Ground-state phase diagram of the Ising model on the square lattice

The infinite square lattice consists of the integer points (x, y), with metric R² = x² + y². Each site has a spin σ = ±1, and H = Σ J σᵢσⱼ + Σ Y σᵢσⱼσₖσₗ, counting each pair once, with couplings labelled by symmetry class. Y acts on every image of the 4-site cluster (−1,0), (0,0), (1,0), (0,1) (4 per site).

class | R² | example | pairs per site
1 | 1 | (0,0) to (1,0) | 2
3 | 4 | (0,0) to (2,0) | 2

Bound the ground-state energy per site, E₀, for all real J₁, J₃ and Y.

With spatial averages C = ⟨σᵢσⱼ⟩ and U = ⟨σᵢσⱼσₖσₗ⟩, the energy per site is E = 2J₁C₁ + 2J₃C₃ + 4YU. An inequality that holds in every state of a small cluster can be averaged over all the cluster's symmetry images. That makes it a linear constraint on these moments in any configuration, periodic or not. Below, a, b, c, … are the values on a cluster's sites, in order, and brackets give the classes of their pairs.

On the straight row a (0,0), b (1,0), c (2,0) [ab, bc in class 1; ac in 3], ⟨(a−b+c)²⟩ = 3 − 4C₁ + 2C₃ ≥ 1, as the sum is odd, so L₁ = 1 − 2C₁ + C₃ ≥ 0.
On the sites of L₁, (a+b+c)² ≥ 1 gives L₂ = 1 + 2C₁ + C₃ ≥ 0.
On the 4-site cluster a (−1,0), b (0,0), c (1,0), d (0,1), add these lines, whose means follow the arrows:
  −bd → −C₁
  −ac → −C₃
  abcd → U
Over 2⁴ states the least sum is −1, so L₃ = 1 − C₁ − C₃ + U ≥ 0.
On the sites of L₃, add:
  bd → C₁
  −ac → −C₃
  −abcd → −U
Over 2⁴ states the least sum is −1, so L₄ = 1 + C₁ − C₃ − U ≥ 0.
On the centred square a (0,−1), b (−1,0), c (0,0), d (1,0), e (0,1), add:
  ae + bd → 2C₃
  −(abcd + abce + acde + bcde) → −4U
Over 2⁵ states the least sum is −2, so L₅ = 1 + C₃ − 2U ≥ 0.
On the sites of L₅, add:
  ae + bd → 2C₃
  abcd + abce + acde + bcde → 4U
Over 2⁵ states the least sum is −2, so L₆ = 1 + C₃ + 2U ≥ 0.

These enclose a polytope with 5 vertices. As E is linear, its least value at a vertex bounds E₀ from below.

vertex | k with Lₖ = 0 | C₁ | C₃ | U | E
I | 1, 3, 4, 5 | 1 | 1 | 1 | 2J₁ + 2J₃ + 4Y
II | 2, 3, 4, 6 | −1 | 1 | −1 | 2J₃ − 2J₁ − 4Y
III | 1, 3, 6 | 1/2 | 0 | −1/2 | J₁ − 2Y
IV | 1, 2, 5, 6 | 0 | −1 | 0 | −2J₃
V | 2, 4, 5 | −1/2 | 0 | 1/2 | 2Y − J₁

Periodic structures realize these:
I: σ = +1 everywhere.
II: σ = −1 only where x + y ≡ 0 mod 2 (2-site √2×√2 cell).
III: σ = −1 only where y ≡ 0, 1 mod 4 (4-site cell).
IV: σ = −1 only where x − y ≡ 0, 1 mod 4 (4-site cell).
V: σ = −1 only where 2x + y ≡ 0, 1 mod 4 (4-site cell).

As all 5 are realized, the bound is always exact. A realized vertex is a ground state wherever no adjacent vertex (in brackets) is lower:
I: J₁ + 2Y ≤ 0 (II), J₁ + 2J₃ + 6Y ≤ 0 (III), J₁ + 2J₃ + 2Y ≤ 0 (IV), 3J₁ + 2J₃ + 2Y ≤ 0 (V).
II: J₁ + 2Y ≥ 0 (I), 3J₁ + 2Y ≥ 2J₃ (III), J₁ + 2Y ≥ 2J₃ (IV), J₁ + 6Y ≥ 2J₃ (V).
III: J₁ + 2J₃ + 6Y ≥ 0 (I), 2J₃ ≥ 3J₁ + 2Y (II), 2Y ≥ J₁ + 2J₃ (IV).
IV: J₁ + 2J₃ + 2Y ≥ 0 (I), 2J₃ ≥ J₁ + 2Y (II), J₁ + 2J₃ ≥ 2Y (III), 2J₃ + 2Y ≥ J₁ (V).
V: 3J₁ + 2J₃ + 2Y ≥ 0 (I), 2J₃ ≥ J₁ + 6Y (II), J₁ ≥ 2J₃ + 2Y (IV).

The last table starts from the box in which each moment has its own range, and admits the Lₖ by cluster size. It counts the region's vertices and those that a structure realizes. The searches whose results were kept took 0.5 s.

inequalities | vertices | realized | relative volume
none | 8 | 2 | 6.00
up to 3 sites | 6 | 2 | 3.00
up to 4 sites | 6 | 2 | 1.67
up to 5 sites | 5 | 5 | 1.00